One electron on the bare nuclei of C₅H₅Cl (SMILES C#CC1(Cl)CC1)

The 11 nuclei of C₅H₅Cl are fixed by this idealized Z-matrix, in bohr and degrees:
C1
C2 C1 2.25
C3 C2 2.7 C1 180
Cl4 C3 3.35 C2 114
C5 C3 2.85 C2 119 Cl4 145
C6 C5 2.85 C3 60 C2 110
H7 C1 2 C2 180
H8 C5 2.05 C3 118 C6 110
H9 C5 2.05 C3 119 C6 −110
H10 C6 2.05 C3 118 C5 −110
H11 C6 2.05 C3 119 C5 110
One nonrelativistic electron in ℝ³ has H = −½Δ − Σ Zᵢ/rᵢ in atomic units. We enclose the deepest levels of this ion, C₅H₅Cl⁵¹⁺.

Bounds are rounded outwards (lower ones down, upper ones up). Percentages come from the printed numbers.

Near a nucleus Z, the other 10 attract by Φ + U₁ + U₂ + …, where the multipole Uₗ has the angular mean square (Mₗrˡ)²/(2l+1), so M₁ is the field. Its 1s level should be near e = −Z²/2 − Φ. Distances are shown rounded, but all sums use them unrounded.
Cl4: Φ = 6/7.02 + 6/5.09 + 6/3.35 + 6/5.30 + 6/5.27 + 1/8.86 + 1/5.47 + 1/7.04 + 1/5.43 + 1/7.01 ≈ 6.861, so e ≈ −151.361. The fields, 0.53 from C3, 0.23 from C2, 0.22 from C6, 0.21 from C5 and 6 more, combine to M₁ = 1.30; M₂ = 0.256 and M₃ = 0.057.

Cutting space into disjoint balls and their exterior, with Neumann conditions, lowers every level. For a nucleus alone in a ball of radius d, the slopes of hydrogen's regular s and p solutions at Zd give floors, in units of Z²: Cl (d = 0.9) has its first two levels above −0.501×289 and −0.126×289; C (d = 0.7) has no level under −0.522×36; H (d = 0.6) has no level under −2.557. In Cl4's ball the others attract by at most Σ Z/(distance − 0.9) ≈ 6/6.12 + 6/4.19 + 6/2.45 + 6/4.40 + 6/4.37 + 1/7.96 + 1/4.57 + 1/6.14 + 1/4.53 + 1/6.11, which rounds up to 8.5. The exterior's potential is harmonic, so it is lowest on some ball's surface. For each ball, here are that attraction, the floors under its first two levels, and the floor under the potential on its surface.
ball | others | first | second | surface
C1 | 11.3 | −30.1 | – | −19.9
C2 | 14.8 | −33.6 | – | −23.4
C3 | 17.8 | −36.6 | – | −26.4
Cl4 | 8.5 | −153.3 | −45.0 | −27.4
C5 | 13.9 | −32.7 | – | −22.5
C6 | 14.0 | −32.8 | – | −22.6
H10 (the worst H) | 13.7 | −16.3 | – | −15.4
So at most one level lies under ρ = −45, set by Cl4's second level, and the ground energy is at least −153.3, against −1352 for the united atom. The balls tried give no ρ a full hartree above the 1s levels of C, so those aren't enclosed.

With that count, Temple's lower bound lies about σ²/(−45 − e) under the energy of a trial function with variance σ². A plain 1s has σ² ≈ M₁²/Z² + 9M₂²/2Z⁴ + 45M₃²/Z⁶. The factor 1 + Σ Uₗ(1/(lZ²) + r/((l+1)Z)), over l ≤ L, cancels those multipoles and gains about 9M₁²/4Z⁴ + 15M₂²/2Z⁶ + 525M₃²/8Z⁸.
Cl4: σ² ≈ 1.30²/289 + 0.256²/18560 + 0.057²/536390 ≈ 0.0059, and with every remainder bounded it is at most 0.0059, costing 0.0059/106 = 5.6×10⁻⁵. Polarizing gains 4.6×10⁻⁵ + 2.0×10⁻⁸ + 3.1×10⁻¹¹, and leaves σ² ≤ 3.9×10⁻⁶, 2.2×10⁻⁸, 1.5×10⁻⁸ for L = 1, 2, 3.

Temple's and Ritz's bounds take 0.1 s of interval arithmetic. The table has the level's enclosure without polarization, its widths before rounding as L grows, and the best enclosure.
level | near | L=0 | widths at L=1, 2, 3 | best | width/Φ
1 | Cl4 | [−151.360989, −151.360933] | 4×10⁻⁸, 2×10⁻¹⁰, 1×10⁻¹⁰ | [−151.360978994, −151.360978993] | 1×10⁻⁸%

To more digits Cl4's e is in [−151.3609338, −151.3609337], so level 1 lies between 4.51×10⁻⁵ and 4.53×10⁻⁵ below it. The balls' −153.3 was 1.3% too low.